Weighted cluster bounds for the spinless t–V model on the two-leg ladder at n = 1/6

Spinless fermions move on an infinite one-dimensional lattice with sites A and B in each cell. Each cell's bonds, with the far end's cell offset in brackets, are of two types:
  α (legs): A–A(1), B–B(1), with t = 1, V = 3
  β (rungs): A–B, with t = 0.5, V = 1.5
Each site has three bonds.

  H = Σ_bonds [−t T_ij + V n_i n_j],

with T_ij = c†_i c_j + h.c. and n_i = c†_i c_i. There are n = 1/6 fermions per site, or 1/3 per cell, and e is the ground-state energy per site. How well do clusters of 2 to 14 sites bound e from below?

Bounds are rounded outwards (lower ones down, upper ones up), and a tiny safety margin can shift even round values. Unless stated otherwise, gaps and percentages come from the printed numbers.

Single bonds. Sharing each site's terms equally among its bonds writes H − μ Σ n_i, with μ = −3, as a sum of two-site operators h.
  α, 2 per cell: h = −T_12 + 3 n_1 n_2 + (n_1 + n_2). With N = 0 to 2 fermions the lowest levels are 0, 0 and 5.
  β, 1 per cell: h = −0.5 T_12 + 1.5 n_1 n_2 + (n_1 + n_2). The levels are 0, 0.5 and 3.5.
A cell has ⟨Σ n_i⟩ = 1/3, so e ≥ [2 × (0) + 0 − 3 × 1/3]/2 = −0.5000.

Upper bounds come from trial states. Uncorrelated sites, filled at random, have energy 5/48. A Hartree–Fock state with about equal densities on all sites gives e ≤ −0.33265. Matrix-product states of bond dimension 16, 40 and 100 give e ≤ −0.34350, −0.34367 and −0.34368. A gap is the distance from a lower bound to −0.34368, relative to the energy 5/48 + 0.34368 ≈ 0.44785 gained over the uncorrelated sites.

Anderson's clusters. Averaging a ground state over the lattice's symmetries keeps its energy and gives equivalent terms equal means. All sites are equivalent. So if a cluster operator h has the same total coefficient, for each type of term, as one cell of H − μ Σ n_i, then 2e − (1/3)μ = ⟨h⟩, which is at least the lowest level λ of h over all sectors of particle number. Each bound has its own best μ, and a cluster's means refer to a mixture of the lowest states of h with the right density. The table gives the lower bound on e when each total is shared equally, and when the shares are optimized. Sites are named by position, so B1 is site B of cell 1.
row | sites | shape | bonds | largest sector | equal weights | optimized | gap | seconds
(a) | A0 B0 A1 | path | 1α 1β | 3 | −0.51539 | −0.41667 | 16% | <0.1
(b) | A0 B0 A1 B1 | 4-ring | 2α 2β | 6 | −0.41667 | −0.41667 | 16% | <0.1
(c) | A0 A1 B1 A2 | star | 2α 1β | 6 | −0.50001 | −0.41667 | 16% | <0.1
(d) | A0 B0 A1 B1 A2 | 4-ring, one dangling site | 3α 2β | 10 | −0.44289 | −0.41667 | 16% | <0.1
(e) | A0 B0 A1 B1 A2 B2 | two 4-rings | 4α 3β | 20 | −0.43689 | −0.41667 | 16% | <0.1
(f) | A0 B0 A1 B1 A2 B2 A3 | two 4-rings, one dangling site | 5α 3β | 35 | −0.41321 | −0.38965 | 10% | 0.1
(g) | A0 B0 A1 B1 A2 B2 A3 B3 | three 4-rings | 6α 4β | 70 | −0.38604 | −0.36863 | 5.6% | 0.1
(h) | A0 B0 A1 B1 A2 B2 A3 B3 A4 | three 4-rings, one dangling site | 7α 4β | 126 | −0.38245 | −0.36510 | 4.8% | 0.2
(i) | A0 B0 A1 B1 A2 B2 A3 B3 A4 B4 | four 4-rings | 8α 5β | 252 | −0.37103 | −0.36017 | 3.7% | 0.3
(j) | A0 B0 A1 B1 A2 B2 A3 B3 A4 B4 A5 B5 | five 4-rings | 10α 6β | 924 | −0.37851 | −0.35984 | 3.6% | 1
(k) | A0 B0 A1 B1 A2 B2 A3 B3 A4 B4 A5 B5 A6 B6 | six 4-rings | 12α 7β | 3432 | −0.36703 | −0.35299 | 2.1% | 3
With equal weights (d), (e) and (j) each lose to some smaller cluster. Optimized, (h) with 9 sites beats every equal-weight row.

Number the sites as listed, from 1. Row (a) has bonds α 13, β 12. Its optimized weights, at μ = −2.5, round to
  h = −2 T_13 − 0.5 T_12 + 6 n_1 n_3 + 1.5 n_1 n_2 + 2.5 n_1 + 0.5 n_2 + 2 n_3.
With 0, 1, 2, … fermions the lowest levels are about 0.000, 0.000, 1.24, 12.50. The proved minimum gives e ≥ [−0.00001 − 2.5 × 1/3]/2 ≥ −0.41668. Keeping more decimals of the minimum gives −0.41667.

Row (g) has bonds α 13 24 35 46 57 68, β 12 34 56 78. In its certificate, at μ = −1.16, h is the sum over rows of the coefficient times the average of the operators.
operators | equal share | mean at equal shares (uncertified) | optimized coefficient, rounded
T_ij on α bonds, total −2:
  T_13, T_24, T_57, T_68 | 2/3 | 0.30 | −1.15
  T_35, T_46 | 1/3 | 0.46 | −0.85
T_ij on β bonds, total −0.5:
  T_12, T_78 | 1/2 | 0.09 | −0.16
  T_34, T_56 | 1/2 | 0.24 | −0.34
n_i n_j on α bonds, total 6:
  n_1 n_3, n_2 n_4, n_5 n_7, n_6 n_8 | 2/3 | 0.00 | 3.6
  n_3 n_5, n_4 n_6 | 1/3 | 0.00 | 2.4
n_i n_j on β bonds, total 1.5:
  n_1 n_2, n_7 n_8 | 1/2 | 0.004 | 0.25
  n_3 n_4, n_5 n_6 | 1/2 | 0.03 | 1.25
n_i, total 2.32:
  n_1, n_2, n_7, n_8 | 1/2 | 0.10 | 0.52
  n_3, n_4, n_5, n_6 | 1/2 | 0.23 | 1.8
The levels are about 0.00, −0.351, −0.351, −0.29, 0.02, 1.22, 2.80, 6.02, 9.82. The proved minimum gives e ≥ [−0.35109 − 1.16 × 1/3]/2 ≥ −0.36888. A separate certificate, not shown, has less rounded coefficients, and its own minimum over all particle numbers gives −0.36863. Equal weights let ⟨T_35⟩ exceed ⟨T_13⟩ by 0.16, and the optimum brings both to about 0.29.

Reweighting (g) gains 0.01741, or 41% of its gap at equal weights. By the unrounded bounds of separate runs, reweighting only n_i gives 87% of that gain, only T_ij gives 69% and only n_i n_j gives 40%. Reweighting all but n_i gives 84%, all but T_ij gives 91% and all but n_i n_j gives 99%.

The gap 0.02495 of (g) splits among the terms of H by the difference of their uncertified means:
term | coefficient per site | mean in the bound | in the best trial state | part of the gap
T_ij on α bonds | −1 | 0.2944 | 0.2716 | 0.023
T_ij on β bonds | −0.25 | 0.3170 | 0.3231 | −0.002
n_i n_j on α bonds | 3 | 0.0015 | 0.0029 | 0.004
n_i n_j on β bonds | 0.75 | 0.0007 | 0.0001 | −0.0005

Result: −0.35299 ≤ e ≤ −0.34368, a gap of 2.1%. The lower bound comes from row (k), by a separate certificate that is not shown. The best mean-field energy found, −0.33265, is too high by 0.01103 to 0.02034.